Two unequal rooms joined by one door

The hard box 0 < x < 10, 0 < y < 11 has a thin hard wall at x = 6, open for 2 < y < 8. Bound the lowest levels of the continuum −∇².

Bounds, including those on the lowest level's shift, are rounded outwards (lower ones down, upper ones up). Gaps, percentages and the shift come from the printed numbers.

Without the wall, the first levels are 221π²/12100 = 0.1803 and 521π²/12100 = 0.4250. With the door shut, the first is 157π²/4356 = 0.3557. At energy E, the mode sin qy with q = mπ/11 has κ = √(q² − E), and with unit value at the wall and zero at both ends, its slope drops there by D = κ(coth 6κ + coth 4κ).

Weinstein's method lowers the levels by relaxing ψ = 0 on the wall to the single condition ∫gψ dy = 0. Take g = 1 on (0, 1.75), 10 on (1.75, 2), 12 on (8, 8.25) and 1 on (8.25, 11), so that G = ∫g sin qy dy = [1 + 9 cos(7q/4) − 10 cos(2q) + 12 cos(8q) − 11 cos(33q/4) − cos(11q)]/q. At E = 0.23:

m | κ | D | G | G²/D ≤
1 | 0.38527i | −0.3409 | 4.9245 | −71.13
2 | 0.3103 | 0.6925 | −1.744 | 4.40
3 | 0.7100 | 1.425 | 7.449 | 38.94
4 | 1.0369 | 2.074 | 2.010 | 1.95
5 | 1.345 | 2.690 | 1.118 | 0.47
6 | 1.645 | 3.290 | 3.3097 | 3.33
7 | 1.941 | 3.882 | −1.811 | 0.85
8 | 2.234 | 4.468 | −2.353 | 1.24
9 | 2.5253 | 5.051 | 0.779 | 0.13
10 | 2.8154 | 5.631 | −4.809 | 4.11

The later terms add at most 13.95, for a total of at most −1.76. A negative total means that the constraint removes the one level below E, so λ₁ ≥ 0.23. From above, let ψ solve −∇²ψ = Eψ in each room. Across the door it is piecewise linear, with 0 at the ends and 1 at 2.5, 2 at 5 and 1 at 7.5. Its transform is F = [−2 sin(2q) + 8/5 sin(5q/2) + 4/5 sin(5q) + 8/5 sin(15q/2) − 2 sin(8q)]/q². At E = 0.239:

m | κ | D | F | F²D ≤
1 | 0.39678i | −0.4232 | 7.268 | −22.35
2 | 0.29541 | 0.6698 | 1.576 | 1.67
3 | 0.7036 | 1.4126 | −3.0172 | 12.86
4 | 1.0325 | 2.066 | −0.649 | 0.88
5 | 1.3417 | 2.683 | −0.166 | 0.08
6 | 1.6424 | 3.285 | −0.564 | 1.05
7 | 1.9385 | 3.877 | 0.289 | 0.33
8 | 2.232 | 4.464 | −0.022 | 0.01
9 | 2.5235 | 5.047 | 0.145 | 0.11
10 | 2.814 | 5.628 | 0.6692 | 2.53

The later terms add at most 2.76, for a total of at most −0.07. This has the sign of ∫|∇ψ|² − Eψ², so λ₁ ≤ 0.239. With several functions of each kind the sums become matrices, whose negative eigenvalues count the levels. The first row below starts afresh, with a constant g on each piece of wall and a single hat function in each door, and later rows subdivide these, most finely near the wall's tips.

functions g, ψ | λ₁ | λ₂ | λ₃ | λ₄ | λ₁'s gap/shift | time
2, 1 | 0.218 to 0.256 | 0.485 to 0.505 | 0.537 to 0.603 | 0.783 to 0.917 | 31% | 90 ms
8, 5 | 0.2329 to 0.2378 | 0.4917 to 0.4949 | 0.559 to 0.571 | 0.814 to 0.840 | 4.0% | 80 ms
15, 11 | 0.23402 to 0.23500 | 0.4923 to 0.4930 | 0.5605 to 0.5622 | 0.8164 to 0.8198 | 0.81% | 0.1 s
30, 23 | 0.23435 to 0.23446 | 0.4925 to 0.4926 | 0.5609 to 0.5613 | 0.8171 to 0.8177 | 0.091% | 0.2 s

The shift of λ₁ from the shut room is 0.1212 to 0.1214, and the table divides by the first. That is 69% of what removing the wall would give, with 55% of it open.